A two-dimensional donor in a disc with a magnetic field: hypervirial bounds

In effective atomic units, H = ½(−i∇ + A)² − 1/r acts in the 2D continuum region r < 3, with ψ = 0 at r = 3. The vector potential A_φ = 0.125r describes a uniform field B = 0.25. States go as e^(imφ). Use moments of the density to locate E, the lowest level with m = −1, and its force on the wall at r = R = 3, meaning −∂E/∂R at fixed potential. Levels are counted within that sector.

Bounds, including intermediate ones, are rounded outwards (lower ones down, upper ones up), and the e at which the search starts is rounded down. Gaps come from the printed numbers.

Here ½(m/r + A_φ)² = 0.5/r² − 0.125 + 0.0078125r². With r = 3x and e = 18E, u = √r × (radial function) obeys −u″ + Qu = eu, where Q = (3/4)/x² − 6/x − 9/4 + (81/64)x². Let ∫u² dx = 1 and w = u′(1)². For g(0) = 0, the commutator with g∂ + ∂g gives ⟨Dg⟩ = g(1)w, where Dg = ½g‴ + 2(e − Q)g′ − Q′g. So
  g = x: w = 2e + 6⟨1/x⟩ + 9/2 − (81/16)⟨x²⟩
  g = x²: w = 4e⟨x⟩ − (3/2)⟨1/x⟩ + 18 + 9⟨x⟩ − (243/32)⟨x³⟩
  g = x³: w = 6e⟨x²⟩ + 30⟨x⟩ + (27/2)⟨x²⟩ − (81/8)⟨x⁴⟩
  g = x⁴: w = 8e⟨x³⟩ + (15/2)⟨x⟩ + 42⟨x²⟩ + 18⟨x³⟩ − (405/32)⟨x⁵⟩
  g = x⁵: w = 10e⟨x⁴⟩ + 24⟨x²⟩ + 54⟨x³⟩ + (45/2)⟨x⁴⟩ − (243/16)⟨x⁶⟩
  g = x⁶: w = 12e⟨x⁵⟩ + (105/2)⟨x³⟩ + 66⟨x⁴⟩ + 27⟨x⁵⟩ − (567/32)⟨x⁷⟩
  g = x⁷: w = 14e⟨x⁶⟩ + 96⟨x⁴⟩ + 78⟨x⁵⟩ + (63/2)⟨x⁶⟩ − (81/4)⟨x⁸⟩
If Dg > 0 inside and g(1) ≤ 0, the two sides have opposite signs, so no level has that e. Dg is linear in e, so checking two energies excludes all between. The windows below are placed knowing the levels, from local-energy bounds.

The terms −0.125 + 0.0078125r² are at least −0.125. Removing the wall at r = 3 lowers every level, to the Coulomb level n = 1 + 1/2 = 3/2, so E ≥ −1²/(2·1.5²) − 0.125 ≥ −0.3473. The search therefore starts at e = −7.

g = 2x − 7x² + 6x³ − x⁴ has g(1) = 0 and
  x·Dg = e(4x − 28x² + 36x³ − 8x⁴) + 45/2 − 117x + (219/2)x² + (231/8)x³ + (1125/32)x⁴ − (243/4)x⁵ + (405/32)x⁶.
At e = −7 that is 45/2 − 145x + (611/2)x² − (1785/8)x³ + (2917/32)x⁴ − (243/4)x⁵ + (405/32)x⁶, which stays above 0.67 on 0 < x < 1, coming closest near x = 0.36.
At e = −6 that is 45/2 − 141x + (555/2)x² − (1497/8)x³ + (2661/32)x⁴ − (243/4)x⁵ + (405/32)x⁶, which stays above 0.0094 on 0 < x < 1, coming closest near x = 0.37.
This excludes −7 ≤ e ≤ −6.

g = 4x + 16x² − 157x³ + 315x⁴ − 252x⁵ + 74x⁶ has g(1) = 0 and
  x·Dg = e(8x + 64x² − 942x³ + 2520x⁴ − 2520x⁵ + 888x⁶) + 306x − (4407/2)x² + (20169/4)x³ − (8349/2)x⁴ + (6429/8)x⁵ − (63639/32)x⁶ + (15309/4)x⁷ − (20979/16)x⁸.
At e = −6 that is 258x − (5175/2)x² + (42777/4)x³ − (38589/2)x⁴ + (127389/8)x⁵ − (234135/32)x⁶ + (15309/4)x⁷ − (20979/16)x⁸, which stays above 1.2x on 0 < x < 1, coming closest near x = 0.75.
At e = −2 that is 290x − (4663/2)x² + (27705/4)x³ − (18429/2)x⁴ + (46749/8)x⁵ − (120471/32)x⁶ + (15309/4)x⁷ − (20979/16)x⁸, which stays above 0.44x on 0 < x < 1, coming closest near x = 0.40.
This excludes −6 ≤ e ≤ −2.

g = x − 12x² + 17x³ + 64x⁴ − 182x⁵ + 158x⁶ − 46x⁷ has g(1) = 0 and
  x·Dg = e(2x − 48x² + 102x³ + 512x⁴ − 1820x⁵ + 1896x⁶ − 644x⁷) + 24 − (423/2)x + 882x² − (23289/16)x³ − (2319/8)x⁴ + (13959/8)x⁵ − 132x⁶ + (10521/8)x⁷ − (44793/16)x⁸ + (1863/2)x⁹.
At e = 9 that is 24 − (387/2)x + 450x² − (8601/16)x³ + (34545/8)x⁴ − (117081/8)x⁵ + 16932x⁶ − (35847/8)x⁷ − (44793/16)x⁸ + (1863/2)x⁹, which stays above 0.62 on 0 < x < 1, coming closest near x = 0.67.
At e = 12 that is 24 − (375/2)x + 306x² − (3705/16)x³ + (46833/8)x⁴ − (160761/8)x⁵ + 22620x⁶ − (51303/8)x⁷ − (44793/16)x⁸ + (1863/2)x⁹, which stays above 0.46 on 0 < x < 1, coming closest near x = 0.72.
This excludes 9 ≤ e ≤ 12.

Local-energy bounds show that the lowest level is the only one between e = −2 and 9, with the next Δ ≈ 31.6 higher. For each degree of g, linear programs extend chains of excluded windows inwards from those two values until the steps become small, each aimed part of the way to the known level and checked exactly. On what is left, any g with g(1) = 1 puts w between the extremes of Dg.
degree | new windows | e ≥ | e ≤ | gap/Δ | w ≥ | w ≤ | seconds
4 | 0 | −2 | 9 | 0.35 | 13 | 37 | 0.06
6 | 10 | −1.8 | 1.4 | 0.10 | 14.2 | 20.3 | 0.2
8 | 19 | −0.79 | −0.09 | 0.022 | 16.0 | 17.4 | 0.5
10 | 8 | −0.65 | −0.41 | 0.0076 | 16.29 | 16.75 | 0.3
12 | 8 | −0.523 | −0.451 | 0.0023 | 16.53 | 16.68 | 0.4
14 | 7 | −0.487 | −0.460 | 8.5e-4 | 16.606 | 16.657 | 0.5
16 | 10 | −0.474 | −0.463 | 3.5e-4 | 16.630 | 16.652 | 0.8
The best of these give −0.02634 ≤ E ≤ −0.02572, and the force w/(2R³) = w/54 lies between 0.30796 and 0.30838.

The eigenfunction has e ≈ −0.47, ⟨1/x⟩ ≈ 2.411, ⟨x⟩ ≈ 0.4933 and ⟨x²⟩ ≈ 0.2739 (uncertified), so the first relation reads w ≈ −0.94 + 14.47 + 4.50 − 1.39 ≈ 16.6.